Density-matrix bounds for H₂NB as the B–N bond stretches, (6e, 6o)

The model geometry is planar C2v, with these bond lengths in Å: B–N 1.38; each N–H 1.02. Angle: H1–N–H2 115°. From there B–N is set to r = 1.2, 1.38, 1.7, 2, 2.3, 2.8 and 3.4 Å, the pieces moving rigidly. At each point H is the Coulomb Hamiltonian of 6 electrons in the 6 natural orbitals of a ¹A₁ CASSCF/def2-SVP solution, with 4 inner orbitals (3 a₁, 1 b₂) kept full. This finite model is defined by its integrals in double precision, and its lower bounds say nothing about the continuum.

Orbitals at 1.38 Å (C2v labels; main atomic weights):
1 (a₁): σ(B–N); N 2p 50%, B 2p 19%, N 2s 17%
2 (b₁): π(B–N); N 2p 81%, B 2p 18%
3 (a₁): on B; B 2s 67%, B 2p 29%
4 (b₂): B 2p
5 (b₁): π*(B–N); B 2p 63%, N 2p 17%, non-valence 20%
6 (a₁): σ*(B–N); B 2p 42%, B 2s 18%, N 2p 18%

E(r) is H's lowest singlet eigenvalue, in millihartree (mEh) from −80.178 hartree. The correlation energy will mean its depth below the restricted Hartree–Fock solution of H that is reached from Φ, the closed-shell determinant of these orbitals with most weight in that state. How do the lower bounds hold up along this path, and do MP2 or coupled cluster fall below them?

Energy bounds are rounded outwards (lower ones down, upper ones up), and MP2, CCSD and CCSD(T) energies towards E. The bounds' gaps, and the percentages that follow, come from the printed numbers.

⟨H⟩ is linear in the one- and two-electron density matrices (the moments), so its minimum under conditions that every state obeys is a lower bound, here certified in interval arithmetic. The minimizing moments are called the optimum. With annihilators a, occupations n = a†a and their total N, ⟨B†B⟩ ≥ 0 for any linear combination B of monomials aa (D), a†a† (Q) or a†a (G). For aaa (T1) or a†aa (T2), the three-electron terms cancel in ⟨B†B + BB†⟩ ≥ 0. The moments are spin-invariant, and obey the sum rules ⟨X(N − 6)⟩ = ⟨XS_z⟩ = 0 for X = 1 or a†a.

Full CI gives the trial state Ψ (¹A₁), which is numerically exact, so the gaps below are the lower bounds' own slack.
r | natural occupations | weight of Φ | correlation energy | E ≤
1.2 Å | 1.99 1.98 1.92 0.08 0.02 0.01 | 0.94 | 55.8 | −21.815
1.38 Å | 1.99 1.97 1.91 0.09 0.03 0.02 | 0.93 | 63.7 | −64.312
1.7 Å | 1.97 1.96 1.90 0.09 0.04 0.03 | 0.92 | 76.9 | −24.462
2 Å | 1.96 1.94 1.90 0.09 0.06 0.05 | 0.90 | 88.6 | 36.515
2.3 Å | 1.93 1.88 1.88 0.14 0.10 0.08 | 0.85 | 101 | 87.681
2.8 Å | 1.97 1.89 1.34 0.67 0.08 0.06 | 0.61 | 161 | 127.686
3.4 Å | 2.00 1.89 1.08 0.92 0.06 0.06 | 0.51 | 214 | 132.759

Lower bounds, with each gap as a share of the correlation energy:
r | DQ | DQG | DQG+T1 | DQG+T1+T2
1.2 Å | −124.9 (185%) | −25.49 (6.6%) | −22.434 (1.1%) | −21.855 (0.072%)
1.38 Å | −185.4 (190%) | −68.42 (6.4%) | −65.125 (1.3%) | −64.401 (0.14%)
1.7 Å | −186.0 (210%) | −29.97 (7.2%) | −26.108 (2.1%) | −24.744 (0.37%)
2 Å | −231 (302%) | 28.38 (9.2%) | 33.05 (3.9%) | 35.923 (0.67%)
2.3 Å | −282 (366%) | 76.55 (11%) | 81.40 (6.2%) | 87.127 (0.55%)
2.8 Å | −280 (253%) | 119.63 (5.0%) | 122.28 (3.4%) | 127.578 (0.067%)
3.4 Å | −264 (185%) | 126.82 (2.8%) | 128.68 (1.9%) | 132.745 (0.0065%)
mean seconds | 0.02 | 0.03 | 0.06 | 0.2

Next is the DQG optimum, uncertified. An eigenvalue is the least value of a condition's mean square over B with coefficients of norm 1 (– if above −10⁻⁵).
r | DQG gap | largest difference from Ψ's occupations | T1 eigenvalue | T2 eigenvalue | gap closed by T1
1.2 Å | 3.675 | 0.0065 | −0.0058 | −0.0085 | 83%
1.38 Å | 4.108 | 0.0095 | −0.0068 | −0.010 | 80%
1.7 Å | 5.508 | 0.016 | −0.010 | −0.013 | 70%
2 Å | 8.135 | 0.028 | −0.014 | −0.018 | 57%
2.3 Å | 11.131 | 0.035 | −0.023 | −0.029 | 44%
2.8 Å | 8.056 | 0.042 | −0.028 | −0.049 | 33%
3.4 Å | 5.939 | 0.038 | −0.025 | −0.046 | 31%

At 1.38 Å, Ψ has the leading weights |222000⟩ 0.935, |220200⟩ 0.043, |202020⟩ 0.0090 (digits are occupations of that point's natural orbitals, in order). The DQG optimum violates T1, for example on orbitals 3 [on B], 4 [B 2p] and 5 [π*(B–N)]. Take B₁ = a₅↓a₅↑a₄↑ and B₂ = a₄↑a₃↓a₃↑ (braces are anticommutators).
rounded mean of | Ψ | DQG
{B₁†, B₁} = n₄↑n₅↑n₅↓ + (1−n₄↑)(1−n₅↑)(1−n₅↓) = 1 − n₄↑ − n₅↑ − n₅↓ + n₄↑n₅↑ + n₄↑n₅↓ + n₅↑n₅↓ | 0.9390 | 0.9499
{B₂†, B₂} = n₃↑n₃↓n₄↑ + (1−n₃↑)(1−n₃↓)(1−n₄↑) | 0.0008 | 0.0003
{B₁†, B₂} = [n₄↑ + (1−n₄↑)]a†₅↑a†₅↓a₃↓a₃↑ = a†₅↑a†₅↓a₃↓a₃↑ | −0.0243 | −0.0557
In the last column the cross term's size exceeds the Cauchy–Schwarz limit √(0.9499×0.0003) = 0.0169. For B = B₁ + 11B₂, ⟨B†B + BB†⟩ = 0.9499 + 121×0.0003 − 22×0.0557 = −0.2392, against 0.5012 in Ψ. Alone, this 2×2 block gives E ≥ −67.97, closing 11% of the gap.

That optimum also violates T2, for example on orbitals 2 [π(B–N)], 4 [B 2p] and 5 [π*(B–N)]. Take B₁ = a†₅↓a₄↑a₂↑ and B₂ = a†₄↓a₅↑a₂↑.
rounded mean of | Ψ | DQG
{B₁†, B₁} = n₂↑n₄↑(1−n₅↓) + (1−n₂↑)(1−n₄↑)n₅↓ = n₅↓ + n₂↑n₄↑ − n₂↑n₅↓ − n₄↑n₅↓ | 0.052 | 0.045
{B₂†, B₂} = n₂↑(1−n₄↓)n₅↑ + (1−n₂↑)n₄↓(1−n₅↑) | 0.001 | −0.001
{B₁†, B₂} = −[n₂↑ + (1−n₂↑)]a†₄↑a†₄↓a₅↓a₅↑ = −a†₄↑a†₄↓a₅↓a₅↑ | −0.005 | −0.012
The last column's −0.001 for B₂ is already impossible, and the cross term makes it worse. For B = B₁ + 3B₂, ⟨B†B + BB†⟩ = 0.045 − 9×0.001 − 6×0.012 = −0.036, against 0.031 in Ψ. Alone, this 2×2 block gives E ≥ −68.29, closing 3.2% of the gap.

At 2.3 Å, where the DQG gap is largest in mEh, Ψ has the leading weights |222000⟩ 0.854, |202200⟩ 0.027, |211110⟩ 0.023. The DQG optimum violates T1, for example on orbitals 1 [σ(B–N)] and 3, 5 [σ*(B–N)]. For B = a₅↑a₃↑a₁↑, {B†, B} = n₁↑n₃↑n₅↑ + (1−n₁↑)(1−n₃↑)(1−n₅↑) = 1 − n₁↑ − n₃↑ − n₅↑ + n₁↑n₃↑ + n₁↑n₅↑ + n₃↑n₅↑ has the mean 0.001 in Ψ, but −0.007 in that optimum. Alone, this inequality gives E ≥ 76.62, closing 0.6% of the gap.

That optimum also violates T2, for example on orbitals 1 [σ(B–N)], 2 [π(B–N)], 3 [σ*(B–N)], 4 [π*(B–N)] and 5 [σ*(B–N)]. Take B₁ = a†₂↓a₃↑a₁↑ and B₂ = a†₄↓a₅↑a₁↑.
rounded mean of | Ψ | DQG
{B₁†, B₁} = n₁↑(1−n₂↓)n₃↑ + (1−n₁↑)n₂↓(1−n₃↑) = n₂↓ − n₁↑n₂↓ + n₁↑n₃↑ − n₂↓n₃↑ | 0.0407 | 0.0365
{B₂†, B₂} = n₁↑(1−n₄↓)n₅↑ + (1−n₁↑)n₄↓(1−n₅↑) | 0.0186 | 0.0168
{B₁†, B₂} = [n₁↑ + (1−n₁↑)]a†₃↑a†₄↓a₅↑a₂↓ = a†₃↑a†₄↓a₅↑a₂↓ | −0.0219 | −0.0300
In the last column the cross term's size exceeds the Cauchy–Schwarz limit √(0.0365×0.0168) = 0.0248. For B = B₁ + B₂, ⟨B†B + BB†⟩ = 0.0365 + 0.0168 − 2×0.0300 = −0.0067, against 0.0155 in Ψ. Alone, this 2×2 block gives E ≥ 76.61, closing 0.5% of the gap.

At 3.4 Å, Ψ has the leading weights |222000⟩ 0.507, |220200⟩ 0.435, |202020⟩ 0.016. The DQG optimum violates T2, for example on orbitals 2 [B 2s], 3 [π(B–N)] and 4 [π*(B–N)]. Take B₁ = a†₂↓a₄↑a₂↑ and B₂ = a†₂↓a₃↑a₂↑.
rounded mean of | Ψ | DQG
{B₁†, B₁} = n₂↑(1−n₂↓)n₄↑ + (1−n₂↑)n₂↓(1−n₄↑) = n₂↓ − n₂↑n₂↓ + n₂↑n₄↑ − n₂↓n₄↑ | 0.000 | 0.001
{B₂†, B₂} = n₂↑(1−n₂↓)n₃↑ + (1−n₂↑)n₂↓(1−n₃↑) | 0.000 | −0.001
{B₁†, B₂} = [n₂↑(1−n₂↓) − (1−n₂↑)n₂↓]a†₄↑a₃↑ = (n₂↑ − n₂↓)a†₄↑a₃↑ | 0.000 | −0.018
The last column's −0.001 for B₂ is already impossible, and the cross term makes it worse. For B = B₁ + B₂, ⟨B†B + BB†⟩ = 0.001 − 0.001 − 2×0.018 = −0.036, against 0.000 in Ψ. Alone, this 2×2 block, the better of two tried, gives E ≥ 128.31, closing 25% of the gap.

MP2, CCSD (iterated from the CISD amplitudes) and CCSD(T) are floating-point values for the same H, on the restricted Hartree–Fock solution that Φ relaxes to. A value below a lower bound is marked with the first rung that shows it. Unmarked values lie above E.
r | HOMO–LUMO gap (hartree) | MP2 | CCSD | CCSD(T)
1.2 Å | 0.52 | −4.0 | −21.630 | −21.735
1.38 Å | 0.52 | −44.2 | −64.01 | −64.185
1.7 Å | 0.53 | −1.5 | −23.58 | −24.20
2 Å | 0.49 | 62.3 | 39.5 | 37.02
2.3 Å | 0.41 | 125.6 | 99.5 | 90.0
2.8 Å | 0.28 | 221.7 | 192.2 | 155.3
3.4 Å | 0.16 | 207.5 | 132.913 | 130.80 < DQG+T1+T2
CCSD(T) is below this H's exact energy at 3.4 Å, by at least 132.745 − 130.80 = 1.945 mEh (0.91% of the correlation energy).

One point's lower bound and another's upper bound enclose E(3.4 Å) − E(1.38 Å), which the trial energies put at 197.071.
conditions | at least | at most | width over that
DQG | 126.82 − (−64.312) = 191.132 | 132.759 − (−68.42) = 201.179 | 5.1%
DQG+T1 | 128.68 − (−64.312) = 192.992 | 132.759 − (−65.125) = 197.884 | 2.5%
DQG+T1+T2 | 132.745 − (−64.312) = 197.057 | 132.759 − (−64.401) = 197.16 | 0.052%
DQG proves that 1.38 Å is the lowest of these points in this orbital space, whereas DQ cannot rule out 1.2 Å, 1.7 Å, 2 Å, 2.3 Å, 2.8 Å or 3.4 Å.